A two-dimensional donor in a disc with a magnetic field and a flux line: Temple and Lehmann bounds

In effective atomic units, H = ½(−i∇ + A)² − 1/r acts in the 2D continuum region r < 3, with ψ = 0 at r = 3. The vector potential A_φ = 0.25r + (1/3)/r describes a uniform field B = 0.5 and a line of 1/3 flux quanta at the centre. States go as e^(imφ). The wave function is regular at r = 0. Enclose E, the lowest level with m = 0. Levels are counted within that sector.

Bounds, including intermediate ones, are rounded outwards (lower ones down, upper ones up). Gaps and percentages come from the printed numbers.

If E < ρ ≤ E₂, the second level, then (H − E)(H − ρ) ≥ 0. That gives Temple's E ≥ ⟨H⟩ − variance/(ρ − ⟨H⟩) whenever ⟨H⟩ < ρ. Here ½(m/r + A_φ)² = (1/18)/r² + 1/12 + 0.03125r², so the kinetic energy has angular momentum 1/3. The terms 1/12 + 0.03125r² are at least 1/12. Removing the wall at r = 3 lowers every level, to the Coulomb level n = 1/3 + 3/2 = 11/6, so E₂ ≥ −1²/(2·(11/6)²) + 1/12 ≥ −0.06543. A share 0.6 of the kinetic energy holds −1/r above its level n = 5/6, −0.72/0.6. The other 0.4 sees the empty cavity, whose second level exceeds 2.021, so E₂ ≥ 0.4·2.021 − 0.72/0.6 + 1/12 ≥ −0.3083. The tangent 1/r ≤ (1/18)/r² + 9/2 turns the empty cavity's Bessel order 1/3 into 0. That function's second positive zero exceeds 5.52, so E₂ ≥ 5.52²/18 − 9/2 + 1/12 ≥ −2.724. Rounding down, take ρ = −0.1.

Put r = 3x and write the radial function as r^(1/3) f(x). On 0 < x < 1,
  Hf = [−48x f″ − 80f′ − (288 − 72x − 243x³)f]/(864x).
The measure is x^(5/3) dx, and f needs f(1) = 0. The first four basis functions are
  f₁ = 1 − x,  Hf₁ = −(13/54)/x + 5/12 − (1/12)x + (9/32)x² − (9/32)x³
  f₂ = x − x²,  Hf₂ = −(5/54)/x − 1/27 + (5/12)x − (1/12)x² + (9/32)x³ − (9/32)x⁴
  f₃ = x² − x³,  Hf₃ = −8/27 + (5/18)x + (5/12)x² − (1/12)x³ + (9/32)x⁴ − (9/32)x⁵
  f₄ = x³ − x⁴,  Hf₄ = −(11/18)x + (19/27)x² + (5/12)x³ − (1/12)x⁴ + (9/32)x⁵ − (9/32)x⁶
i, j | ⟨fᵢ, fⱼ⟩ | ⟨fᵢ, Hfⱼ⟩ | ⟨Hfᵢ, Hfⱼ⟩
1, 1 | 27/616 | −4751/359040 | ≈0.0293282481
1, 2 | 27/1309 | −42767/28902720 | ≈0.0161917657
2, 2 | 27/2380 | 68407/21470592 | ≈0.0131938167
1, 3 | 27/2380 | 112873/150294144 | ≈0.00887705842
2, 3 | 27/3910 | ≈0.00346292539 | ≈0.0114874343
3, 3 | 27/5980 | ≈0.00367590810 | ≈0.0135916303
1, 4 | 27/3910 | 580031/495287520 | ≈0.00718662418
2, 4 | 27/5980 | ≈0.00304565600 | ≈0.0114188385
3, 4 | 27/8671 | ≈0.00333544885 | ≈0.0148976982
4, 4 | 27/12064 | ≈0.00315647098 | ≈0.0172434154

Alone, f₁ has ⟨H⟩ = −33257/110160 ≈ −0.302 and variance 0.5780. Subtracting 0.5780/0.202 ≈ 2.86 gives E ≥ −3.17.
The 2×2 secular equation ε² − 0.704429ε − 0.617724 ≈ 0 has roots −0.50905 and 1.2135 (rounded up), so E ≤ −0.50905. Lehmann's vector, which maximizes the Temple bound, is near
  f = f₁ − f₂ = 1 − 2x + x²,
  Hf = −(4/27)/x + 49/108 − ½x + (35/96)x² − (9/16)x³ + (9/32)x⁴,
with ⟨H⟩ ≈ −0.509 and variance 0.4691. Subtracting 0.4691/0.409 ≈ 1.15 gives E ≥ −1.66.
The 3×3 secular equation ε³ − 4.58144ε² + 1.37123ε + 2.40363 ≈ 0 has roots −0.56313, 1.0399 and 4.1048 (rounded up), so E ≤ −0.56313. Lehmann's vector is near
  f = 5f₁ − 10f₂ + 6f₃ = 5 − 15x + 16x² − 6x³,
  Hf = −(5/18)/x + 73/108 − (35/12)x + (455/96)x² − (151/32)x³ + (9/2)x⁴ − (27/16)x⁵,
with ⟨H⟩ ≈ −0.5621 and variance 0.10587. Subtracting 0.10587/0.4621 ≈ 0.229 gives E ≥ −0.792.
The 4×4 secular equation ε⁴ − 13.3721ε³ + 40.4195ε² − 8.71832ε − 20.5406 ≈ 0 has roots −0.56790, 1.0335, 3.8751 and 9.0315 (rounded up), so E ≤ −0.56790. Lehmann's vector is near
  f = 8f₁ − 20f₂ + 21f₃ − 8f₄ = 8 − 28x + 41x² − 29x³ + 8x⁴,
  Hf = −(2/27)/x − 58/27 + (31/18)x + (190/27)x² − (311/24)x³ + (1171/96)x⁴ − (261/32)x⁵ + (9/4)x⁶,
with ⟨H⟩ ≈ −0.5669 and variance 0.007329. Subtracting 0.007329/0.4669 ≈ 0.0157 gives E ≥ −0.5826.

More polynomials close the gap, which is given relative to Δ = E₂ − E ≈ 1.60:
functions | Ritz upper | Temple with Ritz's vector | Lehmann lower | gap/Δ | seconds
1 | −0.3 | −3.2 | −3.2 | 1.8 | 0.002
2 | −0.5 | −1.7 | −1.6 | 0.69 | 0.003
3 | −0.56 | −0.80 | −0.78 | 0.14 | 0.003
4 | −0.567 | −0.592 | −0.583 | 0.010 | 0.004
6 | −0.568169 | −0.568226 | −0.568192 | 1.4e-5 | 0.008
8 | −0.568169314 | −0.568169365 | −0.568169330 | 1.0e-8 | 0.01

The lower bound that each floor gives, with four functions (the last is min Hψ/ψ for a polynomial with one node):
floor | ρ | Lehmann
free atom | −0.06543 | −0.5812
shared kinetic energy | −0.3083 | −0.5943
inverse-square tangent | −2.724 | no bound
local energy | 1.03 | −0.5686
At ρ = −0.1, raising the lower bound from −0.583 to −0.568169330 closes 93% of the 4-function gap.

The sector's lowest level of H + g/r is concave in g, with slope ⟨1/r⟩. Local-energy bounds put it above −0.415 at g = 0.1, above −0.733 at g = −0.1 and below −0.568 at g = 0. The two chords give 1.53 ≤ ⟨1/r⟩ ≤ 1.65.